A wire network of four cells at flux 1/2 per square

· · 1 ·
· 2 2 3
4 4 · ·

Equal digits mark the unit squares of one cell, and thin wires follow the cells' outlines. With f = 1/2 flux quanta per square, bound the lowest eigenvalue λ of (−i d/ds − a)², where a is the vector potential along a wire and junctions are Kirchhoff. In a superconductor, λ sets the Little–Parks shift of Tc.

Bounds are rounded outwards (lower ones down, upper ones up). Percentages come from the printed bounds.

From the picture's lower left corner, the junctions are at A(2, 2), B(3, 2), C(1, 1), D(2, 1), E(3, 1). A ring of length P whose flux is δ from an integer costs at least (2πδ/P)². Share out each wire's kinetic energy among rings:

cells enclosed | wires | P | flux | level | share | share×level ≥
1, 2 | AB′ AC BE CD DE | 8 | 3/2 | π²/64 | 1/3 | 0.0514
2, 3, 4 | AB AC BE′ CD′ DE | 12 | 5/2 | π²/144 | 2/3 | 0.0456

No wire's shares may exceed 1 in all, and each wire collects share×level from every ring through it. The phase θ is for later.

wire | cells beside it | ℓ | θ = 2πf∫x dy | share used | cost per probability
AB | 1, 2 | 1 | 0 | 2/3 | 0.0456
AB′ | 1 | 3 | −π | 1/3 | 0.0514
AC | 2 | 2 | −π | 1 | 0.0514 + 0.0456 = 0.0970
BE | 2, 3 | 1 | −3π | 1/3 | 0.0514
BE′ | 3 | 3 | −4π | 2/3 | 0.0456
CD | 2, 4 | 1 | 0 | 1/3 | 0.0514
CD′ | 4 | 5 | 2π | 2/3 | 0.0456
DE | 2 | 1 | 0 | 1 | 0.0514 + 0.0456 = 0.0970

The cheapest wire bounds the whole, so λ ≥ 0.0456, set by AB, BE′ and CD′. From above, London's trial state has constant modulus. If its phase winds (0, 1, 1, 1) times around the cells, its loop currents 2πj obey Kirchhoff's equations, with lengths as resistances and winding − flux as the source:

4j₁ − j₂ = −1/2
−j₁ + 6j₂ − j₃ − j₄ = 1 − 1
−j₂ + 4j₃ = 1 − 1/2
−j₂ + 6j₄ = 1 − 1

Thus j = (−1, 0, 1, 0)/8, and Σj×(right side) = 1/8. Times 4π², over the total length 17, this gives λ ≤ 0.2903. The windings (0, 1, 0, 1) give the next-lowest value, 0.3175.

Solving on each wire gives an exact count. The levels below k² number Σ⌊kℓ/π⌋ plus the negative pivots of the Hermitian matrix with diagonal Σ cot kℓ and off-diagonals −Σexp(iθ)/sin kℓ.

Here every kℓ is below π, so only the pivots count.

k | pivots, A to E | count
0.2971 | 5.55, 7.33, 4.19, 1.96, 0.0047 | 0
0.2972 | 5.55, 7.33, 4.19, 1.96, −0.0035 | 1

The count gives 0.088268 ≤ λ ≤ 0.088328. The rings reach 52% of that upper bound, and London's exceeds it by 229%.

The three methods at this and other fields:

flux f | rings' bound, best shares | λ | London's bound | windings
1/12 | 0.0308 | 0.0428 to 0.0429 | 0.0431 | (0, 0, 0, 0)
1/6 | 0.0756 | 0.149 to 0.150 | 0.173 | (0, 0, 0, 0)
1/4 | 0.116 | 0.192 to 0.193 | 0.207 | (0, 1, 0, 0)
1/3 | 0.0761 | 0.169 to 0.170 | 0.194 | (0, 1, 0, 1)
5/12 | 0.0375 | 0.108 to 0.109 | 0.213 | (0, 1, 0, 1)
1/2 | 0.0474 | 0.088268 to 0.088328 | 0.291 | (0, 1, 1, 1)